Is the CCSD density matrix that of any state? H₂GeCH₂ with Ge–C at 2.6 Å, (8e, 8o)

The model geometry is planar C2v, with these bond lengths in Å: Ge–C 1.77; C–H1, C–H2 1.09; Ge–H3, Ge–H4 1.53. Angles: H1–C–Ge 122°, H3–Ge–C 123°. From there Ge–C is set to 2.6 Å, the pieces moving rigidly. H is the Coulomb Hamiltonian of 8 electrons in the 8 natural orbitals of a ¹A₁ CASSCF/cc-pVDZ solution, with 17 inner orbitals (9 a₁, 1 a₂, 3 b₁, 4 b₂) kept full. This finite model is defined by its integrals in double precision, and its lower bounds say nothing about the continuum.

Orbitals (C2v labels; main atomic weights):
1 (a₁): σ(Ge–H); Ge 4s 50%, H3/H4 1s 43%
2 (b₂): σ(Ge–H); H3/H4 1s 58%, Ge 4p 41%
3 (a₁): σ(Ge–C); C 2p 39%, Ge 4p 33%
4 (b₁): π(Ge–C); C 2p 50%, Ge 4p 49%
5 (b₁): π*(Ge–C); Ge 4p 51%, C 2p 49%
6 (a₁): σ*(Ge–C); C 2p 31%, Ge 4p 23%, Ge 4s 22%
7 (a₁): σ*(Ge–H); H3/H4 1s 43%, Ge 4p 36%
8 (b₂): σ*(Ge–H); Ge 4p 56%, H3/H4 1s 41%

The determinant Φ with occupations |22220000⟩ lies at −2115.2745 hartree. E is H's lowest singlet eigenvalue, in millihartree (mEh) from there, and −E will be called the correlation energy. Which positivity conditions do the CCSD moments break, and does that take the CCSD energy below E?

Energy bounds are rounded outwards (lower ones down, upper ones up), and the Hartree–Fock, MP2, CCSD and CCSD(T) energies towards E. The bounds' gaps, and the percentages that follow, come from the printed numbers.

⟨H⟩ is linear in the one- and two-electron density matrices (the moments), so its minimum under conditions that every state obeys is a lower bound, here certified in interval arithmetic. The minimizing moments are called the optimum. With annihilators a, occupations n = a†a and their total N, ⟨B†B⟩ ≥ 0 for any linear combination B of monomials aa (D), a†a† (Q) or a†a (G). For aaa (T1) or a†aa (T2), the three-electron terms cancel in ⟨B†B + BB†⟩ ≥ 0. The moments are spin-invariant, and obey the sum rules ⟨X(N − 8)⟩ = ⟨XS_z⟩ = 0 for X = 1 or a†a.

Full CI (492 ¹A₁ functions) gives a state Ψ with the leading weights |22220000⟩ 0.682, |22202000⟩ 0.184, |22111100⟩ 0.051, |22020200⟩ 0.031, |22002200⟩ 0.018, |11220011⟩ 0.0037. Ψ proves E ≤ −165.114 and is numerically exact, so a lower bound's gap to that is its own slack. MP2, CCSD (iterated from the CISD amplitudes) and CCSD(T) are floating-point values for the same H, on the restricted Hartree–Fock solution that Φ relaxes to. Its HOMO–LUMO gap is 0.26 hartree. In mEh from Φ, it lies at −0.347, MP2 at −121.993, CCSD at −162.288 and CCSD(T) at −163.838.

The CCSD moments are symmetrized matrix elements between its left (Λ) and right states. They obey the sum rules and give its energy, but since the two states differ, squares need not be positive. Like the optima, they are uncertified. In this selection, n with no arrow counts both spins, and S is an orbital's spin.
rounded mean of | Ψ | CCSD | DQG+T1+T2 | DQG
n₁ | 1.980 | 1.981 | 1.979 | 1.966
n₂ | 1.967 | 1.968 | 1.966 | 1.961
n₃ | 1.841 | 1.840 | 1.837 | 1.843
n₄ | 1.524 | 1.485 | 1.532 | 1.553
n₅ | 0.473 | 0.515 | 0.464 | 0.427
n₆ | 0.169 | 0.166 | 0.174 | 0.187
n₇ | 0.027 | 0.026 | 0.028 | 0.036
n₈ | 0.019 | 0.018 | 0.020 | 0.027
a†₅↑a†₅↓a₄↓a₄↑ | −0.389 | −0.403 | −0.384 | −0.377
a†₆↑a†₆↓a₃↓a₃↑ | −0.207 | −0.208 | −0.209 | −0.217
a†₇↑a†₇↓a₂↓a₂↑ | −0.061 | −0.061 | −0.061 | −0.071
S₃·S₄ | −0.039 | −0.046 | −0.040 | −0.040
S₅·S₆ | −0.039 | −0.046 | −0.040 | −0.031

An eigenvalue is the least value of a condition's mean square over B with coefficients of norm 1. For the CCSD moments:
condition | eigenvalue | its operator B
D | −0.0067 | 0.68 a₅↓a₅↑ − 0.58 a₆↓a₆↑ + 0.37 a₄↓a₄↑ − 0.14 a₃↓a₃↑ − 0.11 a₅↓a₄↑ + …
Q | −0.0072 | 0.66 a†₄↑a†₄↓ − 0.62 a†₃↑a†₃↓ + 0.37 a†₅↑a†₅↓ − 0.14 a†₆↑a†₆↓ + …
G | −0.014 | 0.50 a†₃↑a₆↑ + 0.50 a†₃↓a₆↓ + 0.44 a†₄↑a₅↑ + 0.44 a†₄↓a₅↓ + 0.22 a†₅↑a₄↑ + …
T1 | −0.0048 | 0.52 a₅↑a₄↓a₃↑ − 0.49 a₅↓a₄↑a₃↑ + 0.34 a₆↑a₃↓a₃↑ − 0.32 a₆↑a₄↓a₄↑ + 0.30 a₇↑a₄↓a₄↑ + …
T2 | −0.018 | 0.53 a†₄↓a₅↓a₅↑ − 0.44 n₅↓a₄↑ − 0.42 n₅↑a₄↑ + 0.32 n₄↓a₄↑ + 0.23 a†₆↓a₅↓a₃↑ + …

CCSD violates D, for example on orbitals 4 [π(Ge–C)] and 5 [π*(Ge–C)]. Take B₁ = a₄↓a₄↑ and B₂ = a₅↓a₅↑.
rounded mean of | Ψ | CCSD
B₁†B₁ = n₄↑n₄↓ | 0.733 | 0.708
B₂†B₂ = n₅↑n₅↓ | 0.208 | 0.223
B₁†B₂ = a†₄↑a†₄↓a₅↓a₅↑ | −0.389 | −0.403
In the last column the cross term's size exceeds the Cauchy–Schwarz limit √(0.708×0.223) = 0.397. For B = 3B₁ + 5B₂, ⟨B†B⟩ = 9×0.708 + 25×0.223 − 30×0.403 = −0.143, against 0.127 in Ψ.

CCSD violates Q, for example on orbitals 4 [π(Ge–C)] and 5 [π*(Ge–C)]. Take B₁ = a†₅↑a†₅↓ and B₂ = a†₄↑a†₄↓.
rounded mean of | Ψ | CCSD
B₁†B₁ = (1−n₅↑)(1−n₅↓) = 1 − n₅↑ − n₅↓ + n₅↑n₅↓ | 0.7349 | 0.7085
B₂†B₂ = (1−n₄↑)(1−n₄↓) = 1 − n₄↑ − n₄↓ + n₄↑n₄↓ | 0.2098 | 0.2235
B₁†B₂ = a₅↓a₅↑a†₄↑a†₄↓ = a†₄↑a†₄↓a₅↓a₅↑ | −0.3888 | −0.4030
In the last column the cross term's size exceeds the Cauchy–Schwarz limit √(0.7085×0.2235) = 0.3979. For B = 3B₁ + 5B₂, ⟨B†B⟩ = 9×0.7085 + 25×0.2235 − 30×0.4030 = −0.1260, against 0.1951 in Ψ.

CCSD violates G, for example on orbitals 3 [σ(Ge–C)], 4 [π(Ge–C)], 5 [π*(Ge–C)] and 6 [σ*(Ge–C)]. Take B₁ = a†₆↓a₄↓ and B₂ = a†₃↑a₅↑.
rounded mean of | Ψ | CCSD
B₁†B₁ = n₄↓(1−n₆↓) = n₄↓ − n₄↓n₆↓ | 0.713 | 0.681
B₂†B₂ = (1−n₃↑)n₅↑ = n₅↑ − n₃↑n₅↑ | 0.034 | 0.021
B₁†B₂ = a†₄↓a₆↓a†₃↑a₅↑ = a†₃↑a†₄↓a₆↓a₅↑ | 0.114 | 0.130
In the last column the cross term's size exceeds the Cauchy–Schwarz limit √(0.681×0.021) = 0.120. For B = B₁ − 5B₂, ⟨B†B⟩ = 0.681 + 25×0.021 − 10×0.130 = −0.094, against 0.423 in Ψ.

CCSD violates T1, for example on orbitals 3 [σ(Ge–C)], 4 [π(Ge–C)] and 5 [π*(Ge–C)]. Take B₁ = a₅↑a₄↓a₃↑ and B₂ = a₅↓a₄↑a₃↑ (braces are anticommutators).
rounded mean of | Ψ | CCSD
{B₁†, B₁} = n₃↑n₄↓n₅↑ + (1−n₃↑)(1−n₄↓)(1−n₅↑) = 1 − n₃↑ − n₄↓ − n₅↑ + n₃↑n₄↓ + n₃↑n₅↑ + n₄↓n₅↑ | 0.0254 | 0.0223
{B₂†, B₂} = n₃↑n₄↑n₅↓ + (1−n₃↑)(1−n₄↑)(1−n₅↓) | 0.0010 | 0.0020
{B₁†, B₂} = [n₃↑ + (1−n₃↑)]a†₄↓a†₅↑a₅↓a₄↑ = a†₄↓a†₅↑a₅↓a₄↑ | 0.0022 | 0.0098
In the last column the cross term's size exceeds the Cauchy–Schwarz limit √(0.0223×0.0020) = 0.0067. For B = B₁ − 2B₂, ⟨B†B + BB†⟩ = 0.0223 + 4×0.0020 − 4×0.0098 = −0.0089, against 0.0206 in Ψ.

CCSD violates T2, for example on orbitals 3 [σ(Ge–C)], 4 [π(Ge–C)] and 5 [π*(Ge–C)]. Take B₁ = a†₃↓a₅↑a₄↓ and B₂ = a†₃↓a₅↓a₄↑.
rounded mean of | Ψ | CCSD
{B₁†, B₁} = (1−n₃↓)n₄↓n₅↑ + n₃↓(1−n₄↓)(1−n₅↑) = n₃↓ − n₃↓n₄↓ − n₃↓n₅↑ + n₄↓n₅↑ | 0.0271 | 0.0226
{B₂†, B₂} = (1−n₃↓)n₄↑n₅↓ + n₃↓(1−n₄↑)(1−n₅↓) | 0.0027 | 0.0023
{B₁†, B₂} = [(1−n₃↓) + n₃↓]a†₄↓a†₅↑a₅↓a₄↑ = a†₄↓a†₅↑a₅↓a₄↑ | 0.0022 | 0.0098
In the last column the cross term's size exceeds the Cauchy–Schwarz limit √(0.0226×0.0023) = 0.0072. For B = B₁ − 2B₂, ⟨B†B + BB†⟩ = 0.0226 + 4×0.0023 − 4×0.0098 = −0.0074, against 0.0291 in Ψ.

The lower bounds L are:
conditions | L | gap over −E | seconds
DQ | −574.066 | 248% | 0.2
DQG | −182.949 | 11% | 0.2
DQG+T1 | −171.139 | 3.6% | 0.6
DQG+T1+T2 | −166.223 | 0.67% | 2.9
Each comes with an identity ⟨H⟩ − L = a sum of squares, which holds for any moments that obey the sum rules. Split by condition, the certificates found give, in mEh:
certificate | moments | D | Q | G | T1 | T2 | rounding | ⟨H⟩ − L
DQ | Ψ | 157.036 | 251.914 | – | – | – | 0.002 | 408.952
DQ | CCSD | 157.553 | 254.225 | – | – | – | 0.000 | 411.778
DQG | Ψ | 2.633 | 4.332 | 10.869 | – | – | 0.001 | 17.835
DQG | CCSD | 2.153 | 2.855 | 15.653 | – | – | 0.000 | 20.661
DQG+T1 | Ψ | 0.350 | 0.493 | 1.881 | 3.300 | – | 0.001 | 6.025
DQG+T1 | CCSD | −0.013 | −0.391 | 5.819 | 3.435 | – | 0.001 | 8.851
DQG+T1+T2 | Ψ | 0.013 | 0.043 | 0.284 | 0.000 | 0.768 | 0.001 | 1.109
DQG+T1+T2 | CCSD | 0.049 | −0.010 | 1.956 | 0.000 | 1.940 | 0.000 | 3.935

CCSD is at least 2.826 mEh above E (about 1.7% of −E), although no state has its moments. CCSD(T) is at least 1.276 mEh above E (about 0.77% of −E). MP2 is at least 43.121 mEh above E (about 26% of −E).